Effective mass along ∇x from the ground state's density, in a face-centred cubic lattice with space group F4₁32

In the infinite continuum, H = −∇² + (∇²√ρ)/√ρ has ground state √ρ, where

ρ = 1 + 0.3 C₁ + 0.2 C₂
C₁ = cos 3x cos y cos z − sin 3x sin y sin z + cyclic
C₂ = cos 4x cos 2y − cos 4x cos 2z + cyclic

For small k along ∇x the lowest band is φ|k|². Bound φ = m/m*, which is also a mean-field condensate's superfluid fraction at this density. “+ cyclic” adds the two images, under x → y → z → x, of all the terms before it in its sum.

Bounds and percentage ranges are rounded outwards (lower limits down, upper ones up). Percentages come from the printed numbers.

For periodic u, the state √ρ exp(iκ(x + u)) has energy κ²J, where J = ⟨ρ|∇(x + u)|²⟩ is a mean over the cell. The best u is exact to order κ², so φ = min J. Subdividing the cell proves 0.09 ≤ ρ ≤ 1.91, so φ ≥ 0.09. By Cauchy–Schwarz, any conserved current also gives a lower bound. A uniform one gives φ ≥ 1/⟨1/ρ⟩ ≥ 0.81, and straight streamlines (Leggett) the mean of each line's harmonic mean, φ ≥ 0.84. At fixed x, ρ averages to 1, so no u(x) improves on φ ≤ 1.

Any u has a residual r = ∇·ρ∇(x + u), and correcting it would lower J by exactly ⟨r (−∇·ρ∇)⁻¹ r⟩. Replacing ρ there by its extremes puts the minimum between J − R/0.09 and J − R/1.91, where R = ⟨r (−∇²)⁻¹ r⟩. These 27 waves are needed, with −∇²f = tf:

wave | t | mean square
f₁ = cos 3x sin y sin z + sin 3x cos y cos z | 11 | 1/4
f₂ = cos x sin 3y sin z + sin x cos y cos 3z | 11 | 1/4
f₃ = sin x cos 3y cos z + cos x sin y sin 3z | 11 | 1/4
f₄ = sin 4x cos 2y − sin 4x cos 2z | 20 | 1/2
f₅ = sin 2x cos 4y − sin 2x cos 4z | 20 | 1/2
f₆ = sin 2x cos 2y + sin 2x cos 2z | 8 | 1/2
f₇ = cos 2x sin 2y sin 2z | 12 | 1/8
f₈ = cos 3x sin 3y sin z − sin 3x cos y cos 3z | 19 | 1/4
f₉ = sin 3x cos 3y cos z − cos 3x sin y sin 3z | 19 | 1/4
f₁₀ = sin 4x cos 2y cos 2z | 24 | 1/8
f₁₁ = sin 2x cos 4y cos 2z + sin 2x cos 2y cos 4z | 24 | 1/4
f₁₂ = cos x sin 5y sin z − sin x cos y cos 5z | 27 | 1/4
f₁₃ = sin x cos 5y cos z − cos x sin y sin 5z | 27 | 1/4
f₁₄ = sin 4x cos 4y + sin 4x cos 4z | 32 | 1/2
f₁₅ = cos 5x sin 3y sin z + sin 5x cos y cos 3z | 35 | 1/4
f₁₆ = sin 5x cos 3y cos z + cos 5x sin y sin 3z | 35 | 1/4
f₁₇ = cos 3x sin 5y sin z + sin 3x cos y cos 5z | 35 | 1/4
f₁₈ = sin 3x cos 5y cos z + cos 3x sin y sin 5z | 35 | 1/4
f₁₉ = cos 4x sin 4y sin 2z + cos 4x sin 2y sin 4z | 36 | 1/4
f₂₀ = sin 6x cos 2y + sin 6x cos 2z | 40 | 1/2
f₂₁ = cos 3x sin 5y sin 3z − sin 3x cos 3y cos 5z | 43 | 1/4
f₂₂ = sin 3x cos 5y cos 3z − cos 3x sin 3y sin 5z | 43 | 1/4
f₂₃ = cos 6x sin 2y sin 2z | 44 | 1/8
f₂₄ = cos 5x sin 5y sin z − sin 5x cos y cos 5z | 51 | 1/4
f₂₅ = sin 5x cos 5y cos z − cos 5x sin y sin 5z | 51 | 1/4
f₂₆ = cos 7x sin 3y sin z − sin 7x cos y cos 3z | 59 | 1/4
f₂₇ = sin 7x cos 3y cos z − cos 7x sin y sin 3z | 59 | 1/4

∇x·∇C₁ = −3 f₁ − f₂ − f₃ and ∇x·∇C₂ = −4 f₄ + 2 f₅. So u = 0 has r = −0.9 f₁ − 0.3 f₂ − 0.3 f₃ − 0.8 f₄ + 0.4 f₅ and R = 0.9²×(1/4)/11 + 0.3²×(1/4)/11 + 0.3²×(1/4)/11 + 0.8²×(1/2)/20 + 0.4²×(1/2)/20 ≈ 0.04250, giving 0.527 ≤ φ ≤ 0.978, which gains nothing from below. Next vary u in f₁.

−∇·(C₁∇f₁) = f₆ − 3 f₇ + 6 f₁₀ + 3 f₁₁ + 4 f₁₄ + (9/2) f₁₉ + 5 f₂₀ + (11/2) f₂₃
−∇·(C₂∇f₁) = (1/2) f₂ − (1/2) f₃ + (5/4) f₈ + (5/4) f₉ − (9/4) f₁₂ − (9/4) f₁₃ + (13/4) f₁₅ − (13/4) f₁₆ − (13/4) f₁₇ + (13/4) f₁₈ + (17/4) f₂₁ + (17/4) f₂₂ − (21/4) f₂₄ − (21/4) f₂₅ + (25/4) f₂₆ + (25/4) f₂₇

With coefficient c₁, J = 1 + 0.45 c₁ + 2.75 c₁². Near its minimum, u = −0.082 f₁ has J ≈ 0.982 and
r = 0.002 f₁ − 0.2918 f₂ − 0.3082 f₃ − 0.8 f₄ + 0.4 f₅ + 0.0246 f₆ − 0.0738 f₇ + 0.0205 f₈ + 0.0205 f₉ + 0.1476 f₁₀ + 0.0738 f₁₁ − 0.0369 f₁₂ − 0.0369 f₁₃ + 0.0984 f₁₄ + 0.0533 f₁₅ − 0.0533 f₁₆ − 0.0533 f₁₇ + 0.0533 f₁₈ + 0.1107 f₁₉ + 0.123 f₂₀ + 0.0697 f₂₁ + 0.0697 f₂₂ + 0.1353 f₂₃ − 0.0861 f₂₄ − 0.0861 f₂₅ + 0.1025 f₂₆ + 0.1025 f₂₇.
Then R ≈ 0.02517 (its largest parts being 64% from f₄, 16% from f₅ and 8.6% from f₃), so 0.70 ≤ φ ≤ 0.97. The best u has the symmetry of ∇x·∇ρ, and all such waves up to a cutoff give:

symmetrized waves in u | J ≤ | φ ≥ | φ ≤ | width/(1 − φ) | time
13 with t ≤ 20 | 0.958 | 0.925 | 0.956 | 67% | 3 ms
30 with t ≤ 36 | 0.956 | 0.937 | 0.955 | 39% | 2 ms
68 with t ≤ 67 | 0.9544 | 0.9488 | 0.9541 | 11% | 5 ms
152 with t ≤ 108 | 0.9538 | 0.9524 | 0.9537 | 2.8% | 7 ms
338 with t ≤ 187 | 0.95361 | 0.95338 | 0.95360 | 0.47% | 22 ms

So 1.04865 ≤ m*/m ≤ 1.04890. The table's percentages take 1 − φ as 0.0464. Second order in ρ − 1 gives 1 − 0.04250, which is provably too high, by 8.4% to 8.9% of 1 − φ.

Changing the modulation gives:

ρ | second order | certified φ
1 + 0.15 C₁ + 0.1 C₂ | 0.9894 | [0.9891, 0.9892]
1 + 0.2 C₂ | 0.9800 | [0.9787, 0.9788]
1 + 0.3 C₁ | 0.9775 | [0.9761, 0.9762]